Cutting a C₂₂H₁₄ hydrocarbon with one square, three hexagons and one octagon into fragments: lower bounds in the Hubbard model

The molecule is C₂₂H₁₄, with the SMILES C1=CC=CC2=CC3=C4C5=CC=CC=C5C4=CC=C3C=C2C=C1. Its 22 carbons, numbered in that order, have one π orbital each, and the 26 bonds are 1–2–…–22, 1–22, 5–20, 7–18, 8–15 and 9–14. The Hamiltonian is H = −t Σ hᵢⱼ + U Σ nᵢ↑nᵢ↓, where hᵢⱼ = Σσ (c†ᵢσ cⱼσ + h.c.) hops along a bond. Here t = 1 and U = 6, so energies are in units of t.

We bound E₀, the lowest energy of this finite lattice model with 22 π electrons, using interacting pieces of at most six atoms.

Bounds are rounded outwards (lower ones down, upper ones up, after a tiny safety margin that can shift even round values). Gaps and percentages come from the printed numbers.

From above, the best determinant found, which breaks spin symmetry with |n↑ − n↓| up to 0.89, gives −8.301 and a matrix-product state of bond dimension 300 gives E₀ ≤ −10.410, with a hopping energy of −19.1. For a lower bound, put xᵢ = nᵢ − 1 and qᵢ = xᵢ²/2. Since Σxᵢ = 0, the on-site terms equal 6Σqᵢ. If H is cut into pieces, E₀ is at least the sum of their lowest eigenvalues, each taken over all electron numbers N and spins S (Anderson's bound).

Start with the bonds. Each term is shared equally among those of the 26 pieces that contain it. Like pieces share a row.

piece | how many | N, S | energy ≥
−h₁₂ + 3(q₁ + q₂) | 9 | 2, 0 | −1.0001
−h₄₅ + 3q₄ + 2q₅ | 10 | 2, 0 | −1.1085
−h₅,₂₀ + 2(q₅ + q₂₀) | 7 | 2, 0 | −1.2361

So E₀ ≥ −9×1.0001 − 10×1.1085 − 7×1.2361 = −28.7386. The pieces' ground states disagree: ⟨q₅⟩ is 0.117 in {4, 5} but 0.138 in {5, 20} (the trial state has 0.077). Moving a little of a term to the piece where it contributes the higher energy raises the sum.

The next table tunes the shares, then adds a free-electron piece that spans the whole graph (its minimum is −Σ|one-electron levels|), and then lets overlapping pieces trade terms Sᵢ·Sⱼ, xᵢxⱼ and longer hops that cancel in the sum. A linking piece is a bond that those rings miss, with its neighbours if that makes at most six.

pieces | how many | atoms in each | equal | tuned | free piece | trades | gap/hopping energy | seconds
bonds | 26 | 2 | −28.74 | −28.59 | −23.01 | −23.01 | 66% | 6.1
stars (an atom and its neighbours) | 22 | 3–4 | −16.43 | −13.52 | −13.52 | −13.44 | 16% | 9.8
connected triples | 38 | 3 | −18.24 | −15.95 | −15.81 | −15.79 | 28% | 15
squares and hexagons with linking pieces | 11 | 4–6 | −15.42 | −13.84 | −13.83 | −13.65 | 17% | 21
connected sets of four | 62 | 4 | −17.60 | −13.05 | −13.05 | −12.58 | 11% | 160
bonds with all their neighbours | 26 | 4–6 | −15.59 | −12.38 | −12.38 | −12.00 | 8.3% | 100

For the bonds with all their neighbours, the three steps remove 62%, 0% and 7% of the equal shares' gap. The stars end above the squares and hexagons with linking pieces, although the latter have up to six atoms.

Here is a whole certificate on the squares and hexagons with linking pieces, with the shares from the column “tuned” rounded. A piece's slack is its mean in the trial state less its bound.

piece | copies | N, S | energy ≥ | slack
−0.3h₁₂ − 0.8h₂₃ − 0.6h₃₄ − 0.2q₁ + 4q₂ + 5.2q₃ + 0.9q₄ | 1 | 4, 0 | −0.865 | 0.113
−0.4h₁₂ − 0.2(h₁,₂₂ + h₂₃) + 2.2(q₁ + q₂) + 0.1(q₃ + q₂₂) | 1 | 4, 0 | −0.410 | 0.061
−0.3h₁₂ − 0.8h₁,₂₂ − 0.6h₂₁,₂₂ + 4q₁ − 0.2q₂ + 0.8q₂₁ + 5.2q₂₂ | 1 | 4, 0 | −0.873 | 0.115
0.1q₂₁ + 0.2q₂₂ | 1 | 2, 0 or 2, 1 | −0.001 | 0.018
0.1(q₃ + q₄) | 1 | 2, 0 or 2, 1 | −0.001 | 0.013
−0.4h₃₄ − h₄₅ − 0.5(h₅₆ + h₅,₂₀) + 0.6q₃ + 5q₄ + 5.8q₅ + 0.1q₆ + 0.3q₂₀ | 1 | 5, 1/2 | −1.113 | 0.205
−0.5(h₅₆ + h₁₉,₂₀) − (h₆₇ + h₁₈,₁₉) − 0.4h₇,₁₈ − 0.1(q₅ + q₂₀) + 5.9q₆ + 2.5q₇ + 3.2q₁₈ + 5.8q₁₉ | 1 | 6, 0 | −1.958 | 0.561
−0.5(h₅,₂₀ + h₁₉,₂₀) − h₂₀,₂₁ − 0.4h₂₁,₂₂ + 0.3q₅ + 0.2q₁₉ + 5.8q₂₀ + 5.1q₂₁ + 0.5q₂₂ | 1 | 5, 1/2 | −1.104 | 0.202
−(h₇₈ + h₁₅,₁₆ + h₁₆,₁₇ + h₁₇,₁₈) − 0.6h₇,₁₈ − 0.3h₈,₁₅ + 3.5q₇ + 3.9q₈ + 2.6q₁₅ + 6(q₁₆ + q₁₇) + 2.8q₁₈ | 1 | 6, 0 | −2.830 | 0.922
−(h₈₉ + h₁₄,₁₅) − 0.7h₈,₁₅ − 0.8h₉,₁₄ + 2.1q₈ + 4.3q₉ + 3.7q₁₄ + 3.4q₁₅ | 1 | 4, 0 | −2.015 | 0.920
−(h₉,₁₀ + h₁₀,₁₁ + h₁₁,₁₂ + h₁₂,₁₃ + h₁₃,₁₄) − 0.2h₉,₁₄ + 1.7q₉ + 6(q₁₀ + q₁₁ + q₁₂ + q₁₃) + 2.3q₁₄ | 1 | 6, 0 | −2.758 | 0.387

So E₀ ≥ −0.865 − 0.410 − 0.873 − 0.001 − 0.001 − 1.113 − 1.958 − 1.104 − 2.830 − 2.015 − 2.758 = −13.928. The slacks add up to 3.517, which is this certificate's gap up to rounding, and 26% of that lies in the piece on {7, 8, 15, 16, 17, 18}. The best entry in the table of all the cuts gives −12.00 ≤ E₀ ≤ −10.410.